Five protons and six neutrons in the 0f7/2 shell with a Gaussian force: bounds on the lowest I = 21/2, T = 1/2 level

Five protons and six neutrons occupy one j = 7/2 orbit, a finite basis of 16 states, as in the simplest model of ⁵¹Mn on a ⁴⁰Ca core. In MeV,
H = −2 n₀ − 1.46 n₁ − 1.5 n₂ − 1.59 n₃ − 0.9 n₄ − 1.82 n₅ − 0.44 n₆ − 3.05 n₇,
where n_J counts the pairs of angular momentum J = 0, …, 7 (isospin 1 for even J, 0 for odd). The pair energies come, scaled and rounded, from an attraction ∝ exp(−r²/μ²) that acts only in even partial waves, with μ = 2 in units of the oscillator length. Bound E, the lowest of the three levels with total spin I = 21/2 and isospin T = 1/2.

Bounds are rounded outwards (lower ones down, upper ones up), and the certificate's collected terms down. Gaps and percentages come from the printed numbers.

⟨H⟩ depends only on the mean n_J ≥ 0, so minimizing it under any conditions that every state obeys bounds E from below. There are 11·10/2 = 55 pairs, so E ≥ 55·(−3.05) = −167.75. Written as a sum over pairs, T² fixes Y = n₀ + n₂ + n₄ + n₆ at T(T + 1)/2 + 3·11·9/8 = 75/2. Likewise I² fixes X = 2 n₁ + 6 n₂ + 12 n₃ + 20 n₄ + 30 n₅ + 42 n₆ + 56 n₇ at I(I + 1) + 11·9·j(j + 1) = 483/4 + 6237/4 = 1680. These sum rules give −102.38, at n₀ = 125/6, n₆ = 50/3 and n₇ = 35/2.

The square of the rank-k multipole operator (k = 2, …, 7) can't be negative. Recoupled into pairs, it is G_k = 11 + 2 Σ R_k(J) n_J ≥ 0, with R_k(J) = −8(−1)^J{7/2 7/2 J; 7/2 7/2 k} (a 6j symbol). The isovector one (k ≥ 1) is G′_k = 33 + 2 (Σ_(J even) − 3 Σ_(J odd)) R_k(J) n_J ≥ 0. The five holes form pairs too. In a channel of w = 2J + 1 (singlet) or 3(2J + 1) (triplet) states, reordering the operators counts h_J = n_J + w(1 − 2·11/16) ≥ 0 of them, so n₀ ≥ 9/8, n₁ ≥ 9/8, n₂ ≥ 45/8, n₃ ≥ 21/8, n₄ ≥ 81/8, n₅ ≥ 33/8, n₆ ≥ 117/8 and n₇ ≥ 45/8. The SO(5) quasi-spin Casimir gives n₀ = [(11 − v)(11 − v)/4 + t(t + 1) − 3/4]/8 at seniority v and reduced isospin t. State counting allows (v, t) = (5, 1/2), so n₀ = 9/8.

Of these 22 inequalities the minimum violates 13. Each step imposes the violated one that raises the bound most. Only the closest runners-up are named, and bounds come from the unrounded minima.
1. G′₁ = 33 − (126 n₀ − 354 n₁ + 102 n₂ − 234 n₃ + 46 n₄ − 18 n₅ − 42 n₆ + 294 n₇)/63 is −713/9 there. Imposing G′₁ ≥ 0 gives E ≥ −81.61, at n₀ = 429/32, n₁ ≈ 5.78, n₆ = 771/32 and n₇ ≈ 11.72. In its place, G₇ (which was −31) would give −90.53, n₅ ≥ 33/8 would give −93.32 and n₃ ≥ 21/8 would give −94.26.
2. G₃ = 11 − (462 n₀ + 286 n₁ + 22 n₂ − 186 n₃ − 202 n₄ + 6 n₅ + 238 n₆ − 98 n₇)/231 is −42.8 there. Imposing G₃ ≥ 0 gives E ≥ −75.93, at n₀ ≈ 6.78, n₃ ≈ 7.09, n₄ ≈ 12.65, n₆ ≈ 18.07 and n₇ ≈ 10.41. In its place, n₀ ≤ 9/8 would give −77.64, n₄ ≥ 81/8 would give −77.99 and G₇ (which was −6.9) would give −79.15.
3. Imposing n₅ ≥ 33/8 gives E ≥ −74.00, at n₀ ≈ 6.18, n₃ ≈ 4.65, n₄ ≈ 13.80, n₅ = 33/8, n₆ ≈ 17.52 and n₇ ≈ 8.72. In its place, G′₂ (which was −5.1) would give −75.67.
4. Imposing n₀ ≤ 9/8 gives E ≥ −73.83, at n₀ = 9/8, n₂ ≈ 10.67, n₃ ≈ 4.65, n₄ ≈ 5.99, n₅ = 33/8, n₆ ≈ 19.72 and n₇ ≈ 8.72. In its place, n₁ ≥ 9/8 would give −73.87.
5. Imposing n₄ ≥ 81/8 gives E ≥ −73.58, at n₀ = 9/8, n₁ ≈ 2.59, n₂ = 521/64, n₃ ≈ 1.48, n₄ = 81/8, n₅ = 33/8, n₆ ≈ 18.11 and n₇ ≈ 9.31. In its place, G₄ (which was −4.8) would give −73.69.
6. Imposing n₃ ≥ 21/8 gives E ≥ −73.39, at n₀ = 9/8, n₁ ≈ 1.65, n₂ = 521/64, n₃ = 21/8, n₄ = 81/8, n₅ = 33/8, n₆ ≈ 18.11 and n₇ ≈ 9.10. In its place, G′₂ (which was −2.1) would give −73.50.
Now all 22 hold, and G₃ is no longer tight. For a certificate, subtract the conditions with rounded multipliers, collect terms, and give all 55 pairs the lowest coefficient:
H ≥ H − 0.23187 G′₁ − 0.46444 h₅ − 0.32333 (9/8 − n₀) − 0.18778 h₄ − 0.16444 h₃ − 1.5794 (Y − 75/2) − 0.014722 (X − 1680)
≥ 80.1937 − 2.7924 n₀ − 2.7924 n₁ − 2.7924 n₂ − 2.7924 n₃ − 2.7924 n₄ − 2.7924 n₅ − 2.7924 n₆ − 2.7924 n₇
≥ 80.1937 − 55·2.7924 ≥ −73.39.
Leaving out one group at a time, the linear program falls to −75.06 without the G′_k, to −73.97 without the hole pairs and to −73.78 without seniority, and can spare the even-rank G_k or the odd-rank G_k.

Trial states in this sector bound E from above. One of greatest G₂, with n_J ≈ 1.13, 1.61, 6.54, 2.84, 11.43, 4.97, 18.41, 8.09, gives E ≤ −71.01. The best I = 21/2, T = 1/2 vector in 9 determinants (20 ms), with n_J ≈ 1.13, 1.25, 6.39, 2.92, 12.16, 5.16, 17.82, 8.17, gives E ≤ −71.40. The best vector's excess of 1.99 MeV over −73.39 comes from the certificate's terms (multiplier times value in the unrounded state), led by 0.23187·4.60 for G′₁ (54%), 0.46444·1.04 for h₅ (24%), 0.18778·2.04 for h₄ (19%) and 0.16444·0.296 for h₃ (2%). The other 1% is rounding.

For O of the form a†a†a† (T1) or a†a†a (T2), the three-body terms of O†O + OO† ≥ 0 cancel, which leaves 37 matrix conditions on the n_J, of size ≤ 8. Step 6 violates nine, above all T2 at rank 3/2 and isospin 1/2. That one implies 91 n₀ − 34 n₁ + 6 n₂ − 32 n₃ + 34 n₄ + 164 n₅ − 43 n₆ − 34 n₇ ≥ 0, where step 6 has −56, and this cut alone gives −73.26. With all 37, a minimum (uncertified) has n_J ≈ 1.13, 1.34, 7.73, 2.90, 10.40, 4.64, 18.24, 8.62.
conditions | E ≥ | gap | time
sum rules | −102.38 | 1187% | <1 ms
linear program | −73.39 | 76% | 2 ms
+ T1 | −73.39 | 76% | 20 ms
+ T2 | −72.54 | 44% | 50 ms
Gaps to the upper bound are shares of the 2.61 MeV spread of the pair energies. So −72.54 ≤ E ≤ −71.40 MeV, with the lower bound from the T2 row, whose own certificate isn't printed.

Nearby spins have these numbers of levels, two lower bounds and upper bound.
I | levels | linear program | + T1, T2 | E ≤
13/2 | 9 | −74.73 | −74.01 | −72.82
15/2 | 8 | −74.63 | −73.80 | −72.86
17/2 | 6 | −74.26 | −73.44 | −72.43
19/2 | 5 | −73.98 | −73.10 | −72.33
21/2 | 3 | −73.39 | −72.54 | −71.40
23/2 | 2 | −73.05 | −72.15 | −71.63
25/2 | 1 | −72.68 | −71.71 | −70.07
27/2 | 1 | −72.29 | −71.23 | −71.00
A further trial vector, of unrestricted spin, puts the lowest T = 1/2 level at or below −74.11. Run on all 14 possible spins, listed or not, the linear program leaves I ≤ 17/2 for it, the least bound among the rest being −73.98 at I = 19/2. Adding T1 and T2 leaves I ≤ 11/2, the least bound among the rest being −74.01 at I = 13/2.